Which parts of the repulsion open the window

Example 1: the molecule CH₅BO (SMILES BCO), in STO-3G

The molecule CH₅BO (SMILES BCO). Its nuclei are fixed at these points, in Å:
B 0.027 0.291 −1.366
C −0.026 −0.505 −0.023
O 0.055 0.209 1.205
H4 0.006 1.46 −1.378
H5 0.047 −0.313 −2.364
H6 0.76 −1.267 0.031
H7 −0.97 −1.084 −0.027
H8 −0.263 1.106 1.066
We keep 18 electrons in 17 localized RHF/STO-3G orbitals, and freeze 6 core electrons. They are 9 filled and 8 empty valence.

H is the Hamiltonian in these orbitals, defined by its integrals rounded to doubles, and E₀ is its lowest singlet energy, in this finite basis and not the continuum. Energies are in millihartree, measured from the Hartree–Fock energy, rounded to −138.48586 hartree. Hartree–Fock means the solution that our iterations reach, which need not be the lowest. Bounds are proved, rounding errors included, and other numbers are only computed. The bounds are rounded outwards, and the windows between them come from the printed numbers. A solve can stop short of its optimum, usually by under 0.1 millihartree, so two solves of the same program can differ slightly.

A lower bound L comes from a semidefinite program that writes H − L as a sum of squares, plus terms that vanish at this electron number and spin. The P, Q and G conditions supply the squares O†O in which O is a sum of terms a_p a_q (P), of terms a†_p a†_q (Q), or of terms a†_p a_q and a constant (G). The T2′ condition supplies (C + u)†(C + u) + (C + v)(C + v)†, whose three-body parts cancel. Here C is a sum of cubic terms a†_p a_q a_r, and u and v are sums of single annihilators. The T1 condition supplies C†C + CC† with C a sum of terms a_p a_q a_r. For a singlet, T1 and T2′ each split by the spin of C, into a doublet and a quartet part. The quartet part of T2′ has no u or v, so it is plain T2. The dual program minimizes the energy over one- and two-electron density matrices that give the vanishing terms a zero mean and no allowed square a negative one. No real state need have these relaxed density matrices. A square's mean is a quadratic form in its coefficients, so each condition says that this form's matrix has no negative eigenvalue. To write it, we normal-order the terms with respect to Hartree–Fock, and count distinct products of spin-orbital operators as orthonormal.

In the tables of lower bounds, each row adds its own conditions to P, Q and G. T2′ there means its doublet part. Some rows restrict the index triples pqr of C, but not u and v. Occupied means filled in Hartree–Fock. Before the bound comes the lowest eigenvalue of the added matrix at the relaxed density matrices of P, Q and G (in the last row, of T1 and the T2 quartet at those of T2′), in thousandths. A negative eigenvalue is a violation, and any above −0.05 is shown as 0. Upper bounds come from selected-CI trial states of up to about a million determinants. For each state we try two or more choices of orbitals and starting point, suggested by a rough solve with the whole T2′ doublet, and keep the most promising. The number in brackets after each upper bound is the state's second-order perturbation correction, which estimates how far the bound is from the truth, unless the search has missed a lower state. Where a second-order correction has too many terms to sum, we estimate it from a random sample of them.

Write H as its Hartree–Fock energy plus F + V, where F is the Fock operator and V the repulsion, both normal-ordered with respect to Hartree–Fock. Without V the lower bound would be exact: the orbital energies have a gap of 576, and for any chemical potential μ in that gap, F − μ(N̂ − N) is a sum of squares, where N̂ counts the electrons and N is their number. To see what makes it inexact we now alter H, and let E₀ be the lowest singlet energy of each altered Hamiltonian.

First we raise the energy of every empty orbital in F by δ, which weakens the correlation. Let E₂ be the second-order (MP2) energy. From the second table on, the exponent is the power of E₂ that the window follows since the table before, wherever both windows exceed 0.02.

At δ = 2000, E₂ = −45.6 and E₀ ≤ −50.494 (0.00).
conditions | T2′ triples | lowest eigenvalue | E₀ ≥ | window
P, Q and G alone | 0 | – | −65.698 | 15.204
T1 | – | −1.2 | −56.980 | 6.486
T2′ with p empty and q and r occupied, or the reverse | 1224 | −2.0 | −52.417 | 1.923
T2′ in full | 4913 | −3.3 | −50.535 | 0.041
T2′, T1 and the T2 quartet | – | 0 | −50.534 | 0.040

At δ = 800, E₂ = −71.7 and E₀ ≤ −84.867 (0.00).
conditions | T2′ triples | lowest eigenvalue | E₀ ≥ | window | exponent
P, Q and G alone | 0 | – | −111.158 | 26.291 | 1.2
T1 | – | −3.4 | −96.130 | 11.263 | 1.2
T2′ with p empty and q and r occupied, or the reverse | 1224 | −5.7 | −90.479 | 5.612 | 2.4
T2′ in full | 4913 | −9.6 | −85.043 | 0.176 | 3.2
T2′, T1 and the T2 quartet | – | 0 | −85.043 | 0.176 | 3.3

At δ = 200, E₂ = −100.8 and E₀ ≤ −129.843 (−0.02).
conditions | T2′ triples | lowest eigenvalue | E₀ ≥ | window | exponent
P, Q and G alone | 0 | – | −172.518 | 42.675 | 1.4
T1 | – | −7.9 | −149.259 | 19.416 | 1.6
T2′ with p empty and q and r occupied, or the reverse | 1224 | −13.7 | −144.026 | 14.183 | 2.7
T2′ in full | 4913 | −22.8 | −130.498 | 0.655 | 3.9
T2′, T1 and the T2 quartet | – | 0 | −130.498 | 0.655 | 3.9

At δ = 0, E₂ = −116.7 and E₀ ≤ −158.612 (−0.05).
conditions | T2′ triples | lowest eigenvalue | E₀ ≥ | window | exponent
P, Q and G alone | 0 | – | −214.204 | 55.592 | 1.8
T1 | – | −11.9 | −185.548 | 26.936 | 2.2
T2′ with p empty and q and r occupied, or the reverse | 1224 | −20.8 | −183.989 | 25.377 | 4.0
T2′ in full | 4913 | −34.9 | −159.918 | 1.306 | 4.7
T2′, T1 and the T2 quartet | – | 0 | −159.918 | 1.306 | 4.7

At δ = −100, E₂ = −126.8 and E₀ ≤ −178.947 (−0.09).
conditions | T2′ triples | lowest eigenvalue | E₀ ≥ | window | exponent
P, Q and G alone | 0 | – | −248.219 | 69.272 | 2.7
T1 | – | −16.0 | −213.814 | 34.867 | 3.1
T2′ with p empty and q and r occupied, or the reverse | 1224 | −25.8 | −224.319 | 45.372 | 7.0
T2′ in full | 4913 | −48.1 | −181.191 | 2.244 | 6.5
T2′, T1 and the T2 quartet | – | 0 | −181.190 | 2.243 | 6.5

Now we go back to the true F and V, but keep only some classes of V's terms. The class (pq|rs) holds the terms that move one electron from q to p and another from s to r, and their adjoints, where f is a filled orbital and e an empty one.
- (fe|fe): double excitations.
- (fe|ef): exchange between a hole and a particle.
- (ff|ee): attraction between a hole and a particle.
- (ff|ff): scattering of two holes.
- (ee|ee): scattering of two particles.
- (ff|fe): a hole making a particle–hole pair.
- (ee|fe): a particle making a particle–hole pair.
We start from all of them. Each round tries removing each class but the double excitations, and keeps the removal that leaves the narrowest T2′ window. We never keep the attraction without both kinds of scattering, which balance it. Before each result we give the first-order change in energy, from the previous trial state. The count of electrons is for the new trial state.

Round 1.
removed | first-order change | electrons in empty orbitals | E₀ ≤ | with P, Q and G, ≥ | window | lowest T2′ eigenvalue | with T2′, ≥ | window
(fe|ef) | −41.7 | 0.345 | −222.71 (−0.19) | −339.69 | 116.98 | −76.2 | −225.30 | 2.59
(ff|ee) | 223.7 | 0.032 | −68.58 (0.00) | −71.64 | 3.06 | −1.0 | −68.89 | 0.31
(ff|ff) and (ff|ee) | 163.5 | 0.044 | −80.48 (0.00) | −88.55 | 8.07 | −2.3 | −80.83 | 0.35
(ee|ee) and (ff|ee) | 165.3 | 0.043 | −79.82 (0.00) | −87.94 | 8.12 | −2.3 | −80.15 | 0.33
(ff|fe) | 3.2 | 0.194 | −163.73 (−0.07) | −261.10 | 97.37 | −60.1 | −166.82 | 3.09
(ee|fe) | 2.6 | 0.195 | −164.06 (−0.06) | −259.25 | 95.19 | −58.2 | −166.99 | 2.93
We remove (ff|ee).

Round 2.
removed | first-order change | electrons in empty orbitals | E₀ ≤ | with P, Q and G, ≥ | window | lowest T2′ eigenvalue | with T2′, ≥ | window
(fe|ef) | −8.5 | 0.042 | −78.89 (0.00) | −82.78 | 3.89 | −1.2 | −79.36 | 0.47
(ff|ff) | −10.0 | 0.044 | −80.48 (0.00) | −88.55 | 8.07 | −2.3 | −80.83 | 0.35
(ee|ee) | −9.5 | 0.043 | −79.82 (0.00) | −87.94 | 8.12 | −2.3 | −80.15 | 0.33
(ff|fe) | 0.4 | 0.032 | −68.95 (0.00) | −72.57 | 3.62 | −1.1 | −69.28 | 0.33
(ee|fe) | 0.3 | 0.032 | −69.01 (0.00) | −72.60 | 3.59 | −1.1 | −69.34 | 0.33
We remove (ee|ee).

Round 3.
removed | first-order change | electrons in empty orbitals | E₀ ≤ | with P, Q and G, ≥ | window | lowest T2′ eigenvalue | with T2′, ≥ | window
(fe|ef) | −11.2 | 0.059 | −93.64 (0.00) | −104.30 | 10.66 | −3.0 | −94.16 | 0.52
(ff|ff) | −13.8 | 0.065 | −97.07 (−0.01) | −127.29 | 30.22 | −11.3 | −97.28 | 0.21
(ff|fe) | 0.6 | 0.044 | −80.42 (0.00) | −89.88 | 9.46 | −2.5 | −80.78 | 0.36
(ee|fe) | 0.4 | 0.044 | −80.48 (0.00) | −89.58 | 9.10 | −2.5 | −80.81 | 0.33
We remove (ff|ff).

Example 2: the singlet C₂H₄O (SMILES [CH]OC) with its O–C1–H4 angle at 155°, in STO-3G

The definitions and methods carry over from above, with every symbol now referring to this example.

The singlet C₂H₄O (SMILES [CH]OC, with its heavy atoms numbered from the left), with its O–C1–H4 angle set to 155°. Its nuclei are fixed at these points, in Å:
C1 −0.967 −0.843 0
O 0.224 −0.449 0
C3 0.638 0.929 0
H4 −2.08 −0.712 0
H5 1.245 1.097 0.89
H6 1.245 1.097 −0.89
H7 −0.23 1.594 0
We keep 18 electrons in 16 localized RHF/STO-3G orbitals, and freeze 6 core electrons. They are 9 filled and 7 empty valence.

Energies are in millihartree, measured from the Hartree–Fock energy, rounded to −150.75861 hartree.

Write H as its Hartree–Fock energy plus F + V, where F is the Fock operator and V the repulsion, both normal-ordered with respect to Hartree–Fock. Without V the lower bound would be exact: the orbital energies have a gap of 494, and for any chemical potential μ in that gap, F − μ(N̂ − N) is a sum of squares, where N̂ counts the electrons and N is their number.

First we replace V by λV, to see how fast each window opens. Second order (MP2) gives E₀ ≈ −138.5 λ². From the second table on, the exponent is the power of λ that the window follows since the table before, wherever both windows exceed 0.02.

At λ = 0.3, second order gives −12.5, and E₀ ≤ −13.284 (0.00).
conditions | T2′ triples | lowest eigenvalue | E₀ ≥ | window
P, Q and G alone | 0 | – | −16.820 | 3.536
T1 | – | −0.7 | −14.911 | 1.627
T2 quartet | – | −0.6 | −14.516 | 1.232
T2′ with at least two indices occupied | 2430 | −1.5 | −13.614 | 0.330
T2′ in full | 4096 | −1.9 | −13.295 | 0.011
T2′, T1 and the T2 quartet | – | 0 | −13.294 | 0.010

At λ = 0.6, second order gives −49.9, and E₀ ≤ −57.872 (0.00).
conditions | T2′ triples | lowest eigenvalue | E₀ ≥ | window | exponent
P, Q and G alone | 0 | – | −74.466 | 16.594 | 2.2
T1 | – | −3.9 | −65.510 | 7.638 | 2.2
T2 quartet | – | −2.9 | −64.588 | 6.716 | 2.4
T2′ with at least two indices occupied | 2430 | −7.7 | −60.658 | 2.786 | 3.1
T2′ in full | 4096 | −9.7 | −58.029 | 0.157 | –
T2′, T1 and the T2 quartet | – | 0 | −58.029 | 0.157 | –

At λ = 0.8, second order gives −88.6, and E₀ ≤ −110.723 (−0.01).
conditions | T2′ triples | lowest eigenvalue | E₀ ≥ | window | exponent
P, Q and G alone | 0 | – | −145.038 | 34.315 | 2.5
T1 | – | −9.6 | −127.234 | 16.511 | 2.7
T2 quartet | – | −6.8 | −126.339 | 15.616 | 2.9
T2′ with at least two indices occupied | 2430 | −16.6 | −119.183 | 8.460 | 3.9
T2′ in full | 4096 | −21.1 | −111.374 | 0.651 | 4.9
T2′, T1 and the T2 quartet | – | 0 | −111.374 | 0.651 | 4.9

At λ = 1, second order gives −138.5, and E₀ ≤ −190.426 (−0.06).
conditions | T2′ triples | lowest eigenvalue | E₀ ≥ | window | exponent
P, Q and G alone | 0 | – | −257.808 | 67.382 | 3.0
T1 | – | −21.5 | −225.278 | 34.852 | 3.3
T2 quartet | – | −15.5 | −225.111 | 34.685 | 3.6
T2′ with at least two indices occupied | 2430 | −34.1 | −215.387 | 24.961 | 4.8
T2′ in full | 4096 | −44.9 | −192.902 | 2.476 | 6.0
T2′, T1 and the T2 quartet | – | −0.3 | −192.902 | 2.476 | 6.0

At λ = 1.25, second order gives −216.4, and E₀ ≤ −369.599 (−0.49).
conditions | T2′ triples | lowest eigenvalue | E₀ ≥ | window | exponent
P, Q and G alone | 0 | – | −531.839 | 162.240 | 3.9
T1 | – | −39.7 | −465.432 | 95.833 | 4.5
T2 quartet | – | −39.5 | −471.415 | 101.816 | 4.8
T2′ with at least two indices occupied | 2430 | −75.2 | −467.738 | 98.139 | 6.1
T2′ in full | 4096 | −104.4 | −394.033 | 24.434 | 10.3
T2′, T1 and the T2 quartet | – | −5.8 | −391.709 | 22.110 | 9.8

Now we go back to the true F and V, but keep only some classes of V's terms.
We start from all of them.

Round 1.
removed | first-order change | electrons in empty orbitals | E₀ ≤ | with P, Q and G, ≥ | window | lowest T2′ eigenvalue | with T2′, ≥ | window
(fe|ef) | −68.1 | 0.821 | −322.09 (−0.47) | −498.82 | 176.73 | −132.0 | −333.71 | 11.62
(ff|ee) | 344.7 | 0.037 | −78.13 (0.00) | −81.41 | 3.28 | −1.0 | −78.57 | 0.44
(ff|ff) and (ff|ee) | 248.0 | 0.053 | −92.38 (0.00) | −100.91 | 8.53 | −2.4 | −92.87 | 0.49
(ee|ee) and (ff|ee) | 254.2 | 0.051 | −90.81 (0.00) | −98.83 | 8.02 | −2.5 | −91.27 | 0.46
(ff|fe) | 21.1 | 0.570 | −195.38 (−0.12) | −332.72 | 137.34 | −90.3 | −206.15 | 10.77
(ee|fe) | 13.5 | 0.567 | −198.67 (−0.12) | −342.14 | 143.47 | −84.0 | −213.07 | 14.40
We remove (ff|ee).

Round 2.
removed | first-order change | electrons in empty orbitals | E₀ ≤ | with P, Q and G, ≥ | window | lowest T2′ eigenvalue | with T2′, ≥ | window
(fe|ef) | −12.2 | 0.055 | −93.75 (0.00) | −98.19 | 4.44 | −1.2 | −94.53 | 0.78
(ff|ff) | −11.8 | 0.053 | −92.38 (0.00) | −100.91 | 8.53 | −2.4 | −92.87 | 0.49
(ee|ee) | −10.7 | 0.051 | −90.81 (0.00) | −98.83 | 8.02 | −2.5 | −91.27 | 0.46
(ff|fe) | 2.0 | 0.036 | −77.71 (0.00) | −81.55 | 3.84 | −1.1 | −78.13 | 0.42
(ee|fe) | 0.8 | 0.037 | −78.27 (0.00) | −82.15 | 3.88 | −1.1 | −78.71 | 0.44
We remove (ff|fe).

Round 3.
removed | first-order change | electrons in empty orbitals | E₀ ≤ | with P, Q and G, ≥ | window | lowest T2′ eigenvalue | with T2′, ≥ | window
(fe|ef) | −11.9 | 0.052 | −92.80 (0.00) | −98.10 | 5.30 | −1.5 | −93.63 | 0.83
(ff|ff) | −11.7 | 0.051 | −91.77 (0.00) | −101.23 | 9.46 | −2.6 | −92.23 | 0.46
(ee|ee) | −10.7 | 0.049 | −90.31 (0.00) | −99.79 | 9.48 | −2.8 | −90.78 | 0.47
(ee|fe) | 1.8 | 0.035 | −76.84 (0.00) | −79.88 | 3.04 | −1.1 | −77.13 | 0.29
We remove (ee|fe).

Example 3: methanediol with its C–O3–H7 angle at 100°, in the valence orbitals of 6-31G

The definitions and methods carry over from above, with every symbol now referring to this example.

Methanediol (CH₄O₂, SMILES OCO, with its heavy atoms numbered from the left), with its C–O3–H7 angle set to 100°. Its nuclei are fixed at these points, in Å:
O1 0.046 0.115 1.175
C 0.066 −0.517 −0.067
O3 −0.105 0.371 −1.128
H4 0.757 0.766 1.21
H5 1.027 −1.017 −0.255
H6 −0.736 −1.267 −0.028
H7 −0.972 0.733 −0.904
We keep 20 electrons in 16 localized RHF/6-31G valence orbitals, freeze 6 core electrons and leave out everything beyond the span of the intrinsic atomic orbitals (built on a minimal ANO-RCC basis). They are 10 filled and 6 empty valence.

Energies are in millihartree, measured from the Hartree–Fock energy, rounded to −189.81169 hartree.

In the tables of lower bounds, each row adds its own conditions to P, Q and G. Before the bound comes the lowest eigenvalue of the added matrix at the relaxed density matrices of P, Q and G, in thousandths.

Write H as its Hartree–Fock energy plus F + V, where F is the Fock operator and V the repulsion, both normal-ordered with respect to Hartree–Fock. Without V the lower bound would be exact: the orbital energies have a gap of 935, and for any chemical potential μ in that gap, F − μ(N̂ − N) is a sum of squares, where N̂ counts the electrons and N is their number.

First we replace V by λV, to see how fast each window opens. Second order (MP2) gives E₀ ≈ −117.7 λ². From the second table on, the exponent is the power of λ that the window follows since the table before, wherever both windows exceed 0.02.

At λ = 0.3, second order gives −10.6, and E₀ ≤ −11.308 (0.00).
conditions | T2′ triples | lowest eigenvalue | E₀ ≥ | window
P, Q and G alone | 0 | – | −13.662 | 2.354
T1 | – | −0.6 | −12.535 | 1.227
T2′ with p occupied | 2560 | −1.1 | −11.460 | 0.152
T2′ in full | 4096 | −1.4 | −11.315 | 0.007

At λ = 0.5, second order gives −29.4, and E₀ ≤ −33.030 (0.00).
conditions | T2′ triples | lowest eigenvalue | E₀ ≥ | window | exponent
P, Q and G alone | 0 | – | −40.088 | 7.058 | 2.1
T1 | – | −1.9 | −36.637 | 3.607 | 2.1
T2′ with p occupied | 2560 | −3.7 | −33.769 | 0.739 | 3.1
T2′ in full | 4096 | −4.4 | −33.070 | 0.040 | –

At λ = 0.7, second order gives −57.7, and E₀ ≤ −68.431 (0.00).
conditions | T2′ triples | lowest eigenvalue | E₀ ≥ | window | exponent
P, Q and G alone | 0 | – | −83.592 | 15.161 | 2.3
T1 | – | −4.3 | −76.189 | 7.758 | 2.3
T2′ with p occupied | 2560 | −8.4 | −70.753 | 2.322 | 3.4
T2′ in full | 4096 | −10.1 | −68.601 | 0.170 | 4.3

At λ = 1, second order gives −117.7, and E₀ ≤ −153.666 (−0.02).
conditions | T2′ triples | lowest eigenvalue | E₀ ≥ | window | exponent
P, Q and G alone | 0 | – | −190.248 | 36.582 | 2.5
T1 | – | −10.9 | −173.269 | 19.603 | 2.6
T2′ with p occupied | 2560 | −21.3 | −162.417 | 8.751 | 3.7
T2′ in full | 4096 | −25.5 | −154.624 | 0.958 | 4.8

At λ = 1.25, second order gives −183.9, and E₀ ≤ −263.959 (−0.09).
conditions | T2′ triples | lowest eigenvalue | E₀ ≥ | window | exponent
P, Q and G alone | 0 | – | −331.920 | 67.961 | 2.8
T1 | – | −20.6 | −303.325 | 39.366 | 3.1
T2′ with p occupied | 2560 | −39.8 | −285.994 | 22.035 | 4.1
T2′ in full | 4096 | −47.7 | −267.211 | 3.252 | 5.5

Now we go back to the true F and V, but keep only some classes of V's terms.
We start from all of them.

Round 1.
removed | first-order change | electrons in empty orbitals | E₀ ≤ | with P, Q and G, ≥ | window | lowest T2′ eigenvalue | with T2′, ≥ | window
(fe|ef) | −44.7 | 0.338 | −225.04 (−0.10) | −298.07 | 73.03 | −52.9 | −226.88 | 1.84
(ff|ee) | 206.5 | 0.030 | −68.17 (0.00) | −70.16 | 1.99 | −0.8 | −68.45 | 0.28
(ff|ff) and (ff|ee) | 148.4 | 0.042 | −80.46 (0.00) | −86.05 | 5.59 | −1.8 | −80.78 | 0.32
(ee|ee) and (ff|ee) | 154.7 | 0.040 | −78.46 (0.00) | −83.96 | 5.50 | −1.8 | −78.74 | 0.28
(ff|fe) | 6.0 | 0.170 | −157.04 (−0.02) | −220.71 | 63.67 | −38.0 | −159.26 | 2.22
(ee|fe) | 1.1 | 0.177 | −159.68 (−0.02) | −221.54 | 61.86 | −38.0 | −161.77 | 2.09
We remove (ff|ee).

Round 2.
removed | first-order change | electrons in empty orbitals | E₀ ≤ | with P, Q and G, ≥ | window | lowest T2′ eigenvalue | with T2′, ≥ | window
(fe|ef) | −9.6 | 0.042 | −79.97 (0.00) | −82.53 | 2.56 | −0.9 | −80.43 | 0.46
(ff|ff) | −10.3 | 0.042 | −80.46 (0.00) | −86.05 | 5.59 | −1.8 | −80.78 | 0.32
(ee|ee) | −8.8 | 0.040 | −78.46 (0.00) | −83.96 | 5.50 | −1.8 | −78.74 | 0.28
(ff|fe) | 0.9 | 0.030 | −68.32 (0.00) | −70.82 | 2.50 | −0.8 | −68.61 | 0.29
(ee|fe) | 0.2 | 0.031 | −68.67 (0.00) | −71.14 | 2.47 | −0.8 | −68.97 | 0.30
We remove (ee|ee).

Round 3.
removed | first-order change | electrons in empty orbitals | E₀ ≤ | with P, Q and G, ≥ | window | lowest T2′ eigenvalue | with T2′, ≥ | window
(fe|ef) | −12.4 | 0.058 | −94.05 (0.00) | −101.21 | 7.16 | −2.3 | −94.52 | 0.47
(ff|ff) | −13.9 | 0.061 | −95.80 (0.00) | −116.23 | 20.43 | −9.0 | −95.98 | 0.18
(ff|fe) | 1.2 | 0.040 | −78.75 (0.00) | −85.37 | 6.62 | −1.9 | −79.05 | 0.30
(ee|fe) | 0.3 | 0.041 | −79.21 (0.00) | −85.60 | 6.39 | −1.8 | −79.50 | 0.29
We remove (ff|ff).

Example 4: borinic acid with its B–O bond stretched to 3.35 Å, in 6-31G

The definitions and methods carry over from above, with every symbol now referring to this example.

Borinic acid (BH₃O, SMILES BO), with its B–O bond stretched from 1.33 to 3.35 Å. Its nuclei are fixed at these points, in Å:
B 0.165 −1.834 0
O −0.224 1.494 0
H3 −0.824 −2.463 0
H4 1.226 −2.352 0
H5 0.565 2.036 0
We keep 12 electrons in 22 localized RHF/6-31G orbitals, and freeze 4 core electrons. They are 6 filled, 5 empty valence and 11 outer.

Energies are in millihartree, measured from the Hartree–Fock energy, rounded to −100.95994 hartree.

We use the doublet part of T2′, in which C has spin ½ and is a sum of terms E_pq a_r, where E_pq = a†_p↑ a_q↑ + a†_p↓ a_q↓.

In the tables of lower bounds, each row adds its own conditions to P, Q and G. Occupied means filled in Hartree–Fock, and outer orbitals are the empty ones beyond the valence shells. Before the bound comes the lowest eigenvalue of the added matrix at the relaxed density matrices of P, Q and G, in thousandths.

Write H as its Hartree–Fock energy plus F + V, where F is the Fock operator and V the repulsion, both normal-ordered with respect to Hartree–Fock. Without V the lower bound would be exact: the orbital energies have a gap of 243, and for any chemical potential μ in that gap, F − μ(N̂ − N) is a sum of squares, where N̂ counts the electrons and N is their number.

First we replace V by λV, to see how fast each window opens. Second order (MP2) gives E₀ ≈ −236.0 λ². From the second table on, the exponent is the power of λ that the window follows since the table before, wherever both windows exceed 0.02.

At λ = 0.2, second order gives −9.4, and E₀ ≤ −9.499 (0.00).
conditions | T2′ triples | lowest eigenvalue | E₀ ≥ | window
P, Q and G alone | 0 | – | −10.406 | 0.907
T2′ with p occupied | 2904 | −0.4 | −9.841 | 0.342
T2′ in full | 10648 | −0.6 | −9.503 | 0.004

At λ = 0.5, second order gives −59.0, and E₀ ≤ −62.414 (0.00).
conditions | T2′ triples | lowest eigenvalue | E₀ ≥ | window | exponent
P, Q and G alone | 0 | – | −69.729 | 7.315 | 2.3
T2′ with p occupied | 2904 | −3.6 | −66.461 | 4.047 | 2.7
T2′ in full | 10648 | −5.2 | −62.487 | 0.073 | –

At λ = 0.8, second order gives −151.0, and E₀ ≤ −176.536 (−0.03).
conditions | T2′ triples | lowest eigenvalue | E₀ ≥ | window | exponent
P, Q and G alone | 0 | – | −200.465 | 23.929 | 2.5
T2′ with p occupied | 2904 | −11.7 | −193.354 | 16.818 | 3.0
T2′ in full | 10648 | −15.8 | −177.444 | 0.908 | 5.4

At λ = 1, second order gives −236.0, and E₀ ≤ −296.724 (−0.14).
conditions | T2′ triples | lowest eigenvalue | E₀ ≥ | window | exponent
P, Q and G alone | 0 | – | −340.594 | 43.870 | 2.7
T2′ with p occupied | 2904 | −20.2 | −330.160 | 33.436 | 3.1
T2′ in full | 10648 | −29.8 | −300.020 | 3.296 | 5.8

At λ = 1.25, second order gives −368.8, and E₀ ≤ −534.068 (−0.20).
conditions | T2′ triples | lowest eigenvalue | E₀ ≥ | window | exponent
P, Q and G alone | 0 | – | −603.161 | 69.093 | 2.0
T2′ with p occupied | 2904 | −47.5 | −588.647 | 54.579 | 2.2
T2′ in full | 10648 | −72.3 | −539.626 | 5.558 | 2.3

Now we go back to the true F and V, but keep only some classes of V's terms.
We start from the double excitations alone. Each round tries adding each other class, and keeps the addition that leaves the narrowest T2′ window.

Round 1.
added | first-order change | electrons in empty orbitals | E₀ ≤ | with P, Q and G, ≥ | window | lowest T2′ eigenvalue | with T2′, ≥ | window
nothing, so (fe|fe) alone | – | 0.264 | −227.28 (−0.01) | −253.95 | 26.67 | −17.1 | −227.42 | 0.14
(fe|ef) | 127.4 | 0.115 | −151.66 (−0.01) | −168.28 | 16.62 | −8.6 | −151.84 | 0.18
(ff|ee), (ff|ff) and (ee|ee) | −121.3 | 1.214 | −505.44 (−0.08) | −614.45 | 109.01 | −215.4 | −511.04 | 5.60
(ff|ff) | 81.0 | 0.129 | −173.74 (0.00) | −183.40 | 9.66 | −3.8 | −174.98 | 1.24
(ee|ee) | 74.0 | 0.138 | −175.69 (0.00) | −185.30 | 9.61 | −3.8 | −176.89 | 1.20
(ff|fe) | 0.0 | 3.746 | −461.64 (−0.01) | −528.30 | 66.66 | −164.3 | −465.45 | 3.81
(ee|fe) | 0.0 | 0.388 | −264.57 (−0.09) | −325.28 | 60.71 | −62.4 | −269.59 | 5.02
We add (fe|ef).

Round 2.
added | first-order change | electrons in empty orbitals | E₀ ≤ | with P, Q and G, ≥ | window | lowest T2′ eigenvalue | with T2′, ≥ | window
(ff|ee), (ff|ff) and (ee|ee) | −51.4 | 0.377 | −240.61 (−0.02) | −289.37 | 48.76 | −42.4 | −242.32 | 1.71
(ff|ff) | 35.3 | 0.068 | −125.49 (0.00) | −131.77 | 6.28 | −2.4 | −125.96 | 0.47
(ee|ee) | 33.6 | 0.071 | −125.91 (0.00) | −132.10 | 6.19 | −1.8 | −126.35 | 0.44
(ff|fe) | 0.0 | 0.151 | −163.11 (−0.04) | −198.42 | 35.31 | −34.9 | −165.13 | 2.02
(ee|fe) | 0.0 | 0.139 | −161.83 (−0.03) | −190.32 | 28.49 | −16.8 | −162.66 | 0.83
We add (ee|ee).

Example 5: the molecule CH₃BrO (SMILES COBr), in the valence orbitals of 6-31G

The definitions and methods carry over from above, with every symbol now referring to this example.

The molecule CH₃BrO (SMILES COBr). Its nuclei are fixed at these points, in Å:
C −0.29 1.982 0
O 0.638 0.934 0
Br −0.053 −0.749 0
H4 −0.922 1.978 0.893
H5 0.326 2.884 0
H6 −0.922 1.978 −0.893
We keep 20 electrons in 15 localized RHF/6-31G valence orbitals, freeze 32 core electrons and leave out everything beyond the span of the intrinsic atomic orbitals (built on a minimal ANO-RCC basis). They are 10 filled and 5 empty valence.

Energies are in millihartree, measured from the Hartree–Fock energy, rounded to −2686.40001 hartree.

The T1 condition supplies C†C + CC† with C a sum of terms a_p a_q a_r. For a singlet, T1 and T2′ each split by the spin of C, into a doublet and a quartet part. The quartet part of T2′ has no u or v, so it is plain T2.

In the tables of lower bounds, each row adds its own conditions to P, Q and G. T2′ there means its doublet part. Occupied means filled in Hartree–Fock. Before the bound comes the lowest eigenvalue of the added matrix at the relaxed density matrices of P, Q and G (in the last row, of T1 and the T2 quartet at those of T2′), in thousandths.

Write H as its Hartree–Fock energy plus F + V, where F is the Fock operator and V the repulsion, both normal-ordered with respect to Hartree–Fock. Without V the lower bound would be exact: the orbital energies have a gap of 534, and for any chemical potential μ in that gap, F − μ(N̂ − N) is a sum of squares, where N̂ counts the electrons and N is their number.

First we replace V by λV, to see how fast each window opens. Second order (MP2) gives E₀ ≈ −96.4 λ². From the second table on, the exponent is the power of λ that the window follows since the table before, wherever both windows exceed 0.02.

At λ = 0.25, second order gives −6.0, and E₀ ≤ −6.390 (0.00).
conditions | T2′ triples | lowest eigenvalue | E₀ ≥ | window
P, Q and G alone | 0 | – | −7.746 | 1.356
T1 | – | −0.4 | −6.994 | 0.604
T2′ with q and r occupied | 1500 | −0.5 | −6.667 | 0.277
T2′ in full | 3375 | −0.9 | −6.394 | 0.004
T2′, T1 and the T2 quartet | – | 0 | −6.394 | 0.004

At λ = 0.5, second order gives −24.1, and E₀ ≤ −27.318 (0.00).
conditions | T2′ triples | lowest eigenvalue | E₀ ≥ | window | exponent
P, Q and G alone | 0 | – | −33.318 | 6.000 | 2.1
T1 | – | −1.9 | −29.884 | 2.566 | 2.1
T2′ with q and r occupied | 1500 | −2.3 | −28.941 | 1.623 | 2.6
T2′ in full | 3375 | −4.3 | −27.349 | 0.031 | –
T2′, T1 and the T2 quartet | – | 0 | −27.349 | 0.031 | –

At λ = 0.7, second order gives −47.2, and E₀ ≤ −56.842 (0.00).
conditions | T2′ triples | lowest eigenvalue | E₀ ≥ | window | exponent
P, Q and G alone | 0 | – | −69.814 | 12.972 | 2.3
T1 | – | −4.4 | −62.403 | 5.561 | 2.3
T2′ with q and r occupied | 1500 | −5.2 | −61.172 | 4.330 | 2.9
T2′ in full | 3375 | −9.9 | −56.973 | 0.131 | 4.3
T2′, T1 and the T2 quartet | – | 0 | −56.973 | 0.131 | 4.3

At λ = 1, second order gives −96.4, and E₀ ≤ −128.810 (0.00).
conditions | T2′ triples | lowest eigenvalue | E₀ ≥ | window | exponent
P, Q and G alone | 0 | – | −160.522 | 31.712 | 2.5
T1 | – | −11.4 | −143.230 | 14.420 | 2.7
T2′ with q and r occupied | 1500 | −13.8 | −143.001 | 14.191 | 3.3
T2′ in full | 3375 | −25.4 | −129.543 | 0.733 | 4.8
T2′, T1 and the T2 quartet | – | 0 | −129.543 | 0.733 | 4.8

At λ = 1.3, second order gives −162.9, and E₀ ≤ −248.725 (0.00).
conditions | T2′ triples | lowest eigenvalue | E₀ ≥ | window | exponent
P, Q and G alone | 0 | – | −318.695 | 69.970 | 3.0
T1 | – | −25.3 | −284.510 | 35.785 | 3.5
T2′ with q and r occupied | 1500 | −32.2 | −291.690 | 42.965 | 4.2
T2′ in full | 3375 | −56.9 | −252.077 | 3.352 | 5.8
T2′, T1 and the T2 quartet | – | 0 | −252.074 | 3.349 | 5.8

Now we go back to the true F and V, but keep only some classes of V's terms.
We start from the double excitations alone. Each round tries adding each other class, and keeps the addition that leaves the narrowest T2′ window.

Round 1.
added | first-order change | electrons in empty orbitals | E₀ ≤ | with P, Q and G, ≥ | window | lowest T2′ eigenvalue | with T2′, ≥ | window
nothing, so (fe|fe) alone | – | 0.085 | −95.33 (0.00) | −116.12 | 20.79 | −11.7 | −95.35 | 0.02
(fe|ef) | 24.6 | 0.056 | −76.80 (0.00) | −91.89 | 15.09 | −8.2 | −76.86 | 0.06
(ff|ee), (ff|ff) and (ee|ee) | −45.4 | 0.361 | −189.69 (0.00) | −248.92 | 59.23 | −51.3 | −190.59 | 0.90
(ff|ff) | 26.9 | 0.052 | −74.98 (0.00) | −80.38 | 5.40 | −2.0 | −75.25 | 0.27
(ee|ee) | 23.6 | 0.054 | −76.88 (0.00) | −82.31 | 5.43 | −2.1 | −77.17 | 0.29
(ff|fe) | 0.0 | 0.100 | −100.65 (0.00) | −133.26 | 32.61 | −18.6 | −101.01 | 0.36
(ee|fe) | 0.0 | 0.096 | −99.24 (0.00) | −130.99 | 31.75 | −18.9 | −99.49 | 0.25
We add (fe|ef).

Round 2.
added | first-order change | electrons in empty orbitals | E₀ ≤ | with P, Q and G, ≥ | window | lowest T2′ eigenvalue | with T2′, ≥ | window
(ff|ee), (ff|ff) and (ee|ee) | −29.0 | 0.161 | −126.58 (0.00) | −157.04 | 30.46 | −26.0 | −127.22 | 0.64
(ff|ff) | 18.3 | 0.036 | −62.52 (0.00) | −66.71 | 4.19 | −1.6 | −62.67 | 0.15
(ee|ee) | 15.8 | 0.038 | −63.99 (0.00) | −68.24 | 4.25 | −1.7 | −64.17 | 0.18
(ff|fe) | 0.0 | 0.061 | −79.15 (0.00) | −99.69 | 20.54 | −10.1 | −79.37 | 0.22
(ee|fe) | 0.0 | 0.060 | −78.62 (0.00) | −98.76 | 20.14 | −10.3 | −78.82 | 0.20
We add (ff|ff).

Round 3.
added | first-order change | electrons in empty orbitals | E₀ ≤ | with P, Q and G, ≥ | window | lowest T2′ eigenvalue | with T2′, ≥ | window
(ff|ee) and (ee|ee) | −30.7 | 0.161 | −126.58 (0.00) | −157.04 | 30.46 | −26.0 | −127.22 | 0.64
(ee|ee) | 10.0 | 0.027 | −54.01 (0.00) | −55.48 | 1.47 | −0.8 | −54.17 | 0.16
(ff|fe) | 0.0 | 0.038 | −63.84 (0.00) | −69.06 | 5.22 | −1.8 | −64.06 | 0.22
(ee|fe) | 0.0 | 0.038 | −63.55 (0.00) | −68.92 | 5.37 | −1.9 | −63.78 | 0.23
We add (ee|ee).